Barta's bound for the XXZ model on an 11-site fragment of the square lattice

For 11 spins 1/2, H = Σ (SᵢˣSⱼˣ + SᵢʸSⱼʸ + 2 SᵢᶻSⱼᶻ) over 12 bonds: 1–2, 1–4, 2–3, 2–5, 4–5, 5–6, 6–8, 7–8, 7–9, 8–10, 9–10, 10–11. Bound the lowest energy E with total Sᶻ = 1/2, and the step from E to the lowest energy with Sᶻ = 3/2.

Bounds are rounded outwards (lower ones down, upper ones up) unless marked “about”, and the stars' minima are rounded down. Errors and the step's range come from the printed bounds.

Rotating the sublattice {2,4,6,7,10} by π about z (Marshall) makes every exchange element −1/2, so E ≥ min Hψ/ψ for any ψ > 0 on the 462 configurations with 5 spins down. If a counts antiparallel bonds, ψ = 1 has Hψ/ψ = 6 − 1.5a. As a is at most 12 and averages 12×2×5×6/(11×10) = 72/11, −12 ≤ E ≤ −3.818.

Take ψ = tᵃ with t = 1.58. Exchanging an antiparallel bond's spins adds −½t^(the change in a) to the diagonal energy. The worst configuration at each a:
a | configurations | down spins of the worst | Hψ/ψ
12 | 1 | {2,4,6,7,10} | −6 − ½(4t⁻² + 6t⁻³ + 2t⁻⁴) ≥ −7.723
11 | 4 | {1,3,5,7,10} | −5 − ½(2t⁻¹ + 5t⁻² + 3t⁻³ + t⁻⁴) ≥ −7.095
10 | 12 | {1,2,6,7,10} | −4 − ½(t² + 2 + t⁻¹ + 2t⁻² + 3t⁻³ + t⁻⁴) ≥ −7.426
9 | 36 | {2,4,5,7,10} | −3 − ½(t³ + 2 + 2t⁻¹ + 3t⁻² + t⁻³) ≥ −7.333
8 | 66 | {2,4,6,7,8} | −2 − ½(t⁴ + t² + t⁻¹ + 2t⁻² + 2t⁻³ + t⁻⁴) ≥ −7.415
7 | 112 | {1,3,6,8,10} | −1 − ½(2t³ + t + 3 + t⁻¹) ≥ −7.551
6 | 116 | {1,3,6,7,8} | −½(t⁴ + t³ + t² + 2 + t⁻¹) ≥ −7.653
5 | 74 | {1,4,6,7,8} | 1 − ½(t⁴ + t³ + t² + 2t) ≥ −6.917
4 | 29 | {4…8} | 2 − ½(2t⁴ + 2t²) ≥ −6.729
3 | 8 | {3,7,8,9,10} | 3 − ½(t³ + 2t²) ≥ −1.469
2 | 2 | {1,2,4,5,6} | 4 − ½(t³ + t²) ≥ 0.779
1 | 2 | {1…5} | 5 − ½(t³) ≥ 3.027
So E ≥ −7.723. Raising t worsens the row a = 6, and lowering it a = 12. Numerically, those values of a hold 0.76% and 58% of the true state's weight.

For comparison, a star of d bonds with Sᶻ = m has its lowest level at −Δ/4 − ½√((d+1)²/4 + (Δ² − 1)m²) if |m| ≤ (d − 1)/2, where Δ = 2 is the zz coupling. Its polarized states, at Δd/4, lie higher. H is the sum of the stars of 2 and 3 bonds around {2,4,6,7,10}, with the minima −0.5 − ½√(1.5² + 3×0.5²) and −0.5 − ½√(2² + 3×1²), so E ≥ −3×1.367 − 2×1.823 = −7.747.

The eigenvector certifies −7.14242 ≤ E ≤ −7.14241. Barta's and Rayleigh's bounds, each optimized, with parameters counted after symmetry and errors relative to that upper end:
  tᵃ (1 parameter): −7.710 (7.9%) and −6.645 (7.0%)
  a factor per bond and site (11 parameters): −7.389 (3.5%) and −7.002 (2.0%)
  + pairs at distance 2 (18 parameters, 0.1 s): −7.278 (1.9%) and −7.097 (0.64%)
  + all pairs (29 parameters, 0.2 s): −7.231 (1.2%) and −7.1373 (0.072%)
Rayleigh's best t is about 1.983, and at its unrounded value Barta's bound is about −17.4.

With 4 spins down, such functions give [−5.994, −5.8927]. So by them alone the step lies between −5.994 + 7.1373 = 1.1433 and −5.8927 + 7.231 = 1.3383. That sector's eigenvector certifies [−5.89460, −5.89459], and the two eigenvectors narrow the difference to [1.24781, 1.24783].